Temple's bound with a proved gap for a 15-site piece of the square lattice in the Hubbard model

The sites, with one orbital each, lie on a square grid:

 1   2   3       4
 5   6   7   8   9
10  11      12
    13  14  15

The 18 nearest-neighbour bonds are 1–2–3, 5–6–7–8–9, 10–11, 13–14–15, 1–5, 2–6, 3–7, 4–9, 5–10, 6–11, 8–12, 11–13 and 12–15. The Hamiltonian is H = −Σ tᵢⱼhᵢⱼ + U Σ nᵢ↑nᵢ↓, where hᵢⱼ = Σσ (c†ᵢσ cⱼσ + h.c.) hops along a bond. The hopping tᵢⱼ is 1.5 on 8–12, and 1 on the other bonds, with U = 6.

With four electrons and total spin 0, this finite lattice model has 4,200 multiplets, with energies E₀ ≤ E₁ ≤ …. We bound E₀ from both sides, using only products of the Hamiltonian with vectors.

Bounds are rounded outwards: lower ones (including Temple's ρ) down, and upper ones (the mean energies) up. Differences and percentages come from the printed numbers.

Temple's inequality says that a state with mean energy m and variance σ² gives E₀ ≥ m − σ²/(ρ − m), provided that m < ρ ≤ E₁. It follows from ⟨(H − E₀)(H − ρ)⟩ ≥ 0. A Ritz value for E₁ is an upper bound, so it can't serve as ρ. But the repulsion is positive, so no level Eⱼ falls as U grows, and at U = 0 all are known. The one-electron levels are ±2.799, ±2.226, ±1.754, ±1.248, ±1.054, ±0.843, ±0.071 and 0. Listing their occupations from the lowest up, the free singlets begin:

level | occupations | energy
E₀ | 22 | −10.050
E₁ | 211 | −9.578
E₂ | 202 | −9.106
E₃ | 2101 | −9.072
E₄ | 121 | −9.005
E₅ | 21001 | −8.878
E₆ | 210001 | −8.667

The free E₁ gives ρ = −9.579, but at U = 6 the best trial state has m = −8.9623396, which is above it. So start from E₆ ≥ −8.667 and raise U in steps, with the start and the steps planned from the numerical low spectrum up to the final U. Eⱼ ≥ x means that at most j levels lie below x, so finding i of them in a window under x leaves at most j − i below the window, there and at all larger U. Residuals verify each value to 10⁻⁴ (0.07 s in all, without the planning).

U | known | eigenvalues found below that | conclusion
0.65 | E₆ ≥ −8.667 | −8.6707 | E₅ ≥ −8.671
1.1 | E₅ ≥ −8.671 | −8.6823, −8.7641, −8.8106 | E₂ ≥ −8.811
5.6 | E₂ ≥ −8.811 | −8.8200 | E₁ ≥ −8.821

So ρ = −8.821 is valid at U = 6, whereas such a chain from E₄ or E₅ is estimated to end near −9.05 or −9.01. The trial states are Lanczos vectors grown from the free ground singlet, which has Σ⟨nᵢ↑nᵢ↓⟩ = 0.0084 + 0.0210 + 0.0040 + 2×0.0004 + 0.0305 + 0.0682 + 0.0241 + 0.1394 + 0.0119 + 0.0077 + 0.0149 + 0.0761 + 0.0003 + 0.0068 = 0.4141, and so m ≈ −10.050 + 6×0.4141. The tridiagonal matrix begins with −7.57, 2.04, 6.14, 3.96, 2.96 on its diagonal and 3.38, 4.34, 8.69, 4.85 beside it. Lehmann's bound is Temple's for the vector of the same Krylov space that makes it highest. Widths are shares of the 1.40 that m gains in all.

Lanczos steps | m ≥ E₀ | σ² | ρ − m | Temple | width | Lehmann | width
0 | −7.565 | 11.4 | −1.256 | no bound | – | no bound | –
1 | −8.634 | 1.72 | −0.187 | no bound | – | no bound | –
2 | −8.762 | 0.707 | −0.059 | no bound | – | no bound | –
3 | −8.858 | 0.301 | 0.037 | −17.0 | 582% | −15.4 | 467%
4 | −8.8923 | 0.155 | 0.0713 | −11.07 | 156% | −10.24 | 96%
6 | −8.923 | 0.0413 | 0.102 | −9.33 | 29% | −9.13 | 15%
8 | −8.934 | 0.0220 | 0.113 | −9.13 | 14% | −9.004 | 5.0%
10 | −8.941 | 0.0216 | 0.120 | −9.13 | 14% | −8.978 | 2.6%
12 | −8.949 | 0.0194 | 0.128 | −9.11 | 12% | −8.970 | 1.5%
15 | −8.9588 | 0.0137 | 0.1378 | −9.059 | 7.2% | −8.9662 | 0.53%
20 | −8.96215 | 0.000704 | 0.14115 | −8.9672 | 0.36% | −8.9634 | 0.089%
25 | −8.962333 | 0.000024 | 0.141333 | −8.96251 | 0.013% | −8.962409 | 0.0054%
30 | −8.9623396 | 0.0000011 | 0.1413396 | −8.962348 | 0.00060% | −8.962344 | 0.00031%

Taking E₀ ≈ −8.9623396, after 15 steps the upper bound is off by 0.0035 and Temple's by 0.097. The inequality allows the admixed states to sit at ρ, 0.141 above E₀, while their typical excitation energy σ²/(m − E₀) is 0.0137/0.0035 ≈ 3.9. The numerical E₁ ≈ −8.794 in place of ρ would narrow Temple's last bracket by a factor of 1.19. Temple's last bound is −8.962348, and Lehmann's best gives −8.962344 ≤ E₀ ≤ −8.9623396. This singlet is nondegenerate, with the next at least 0.1413396 higher.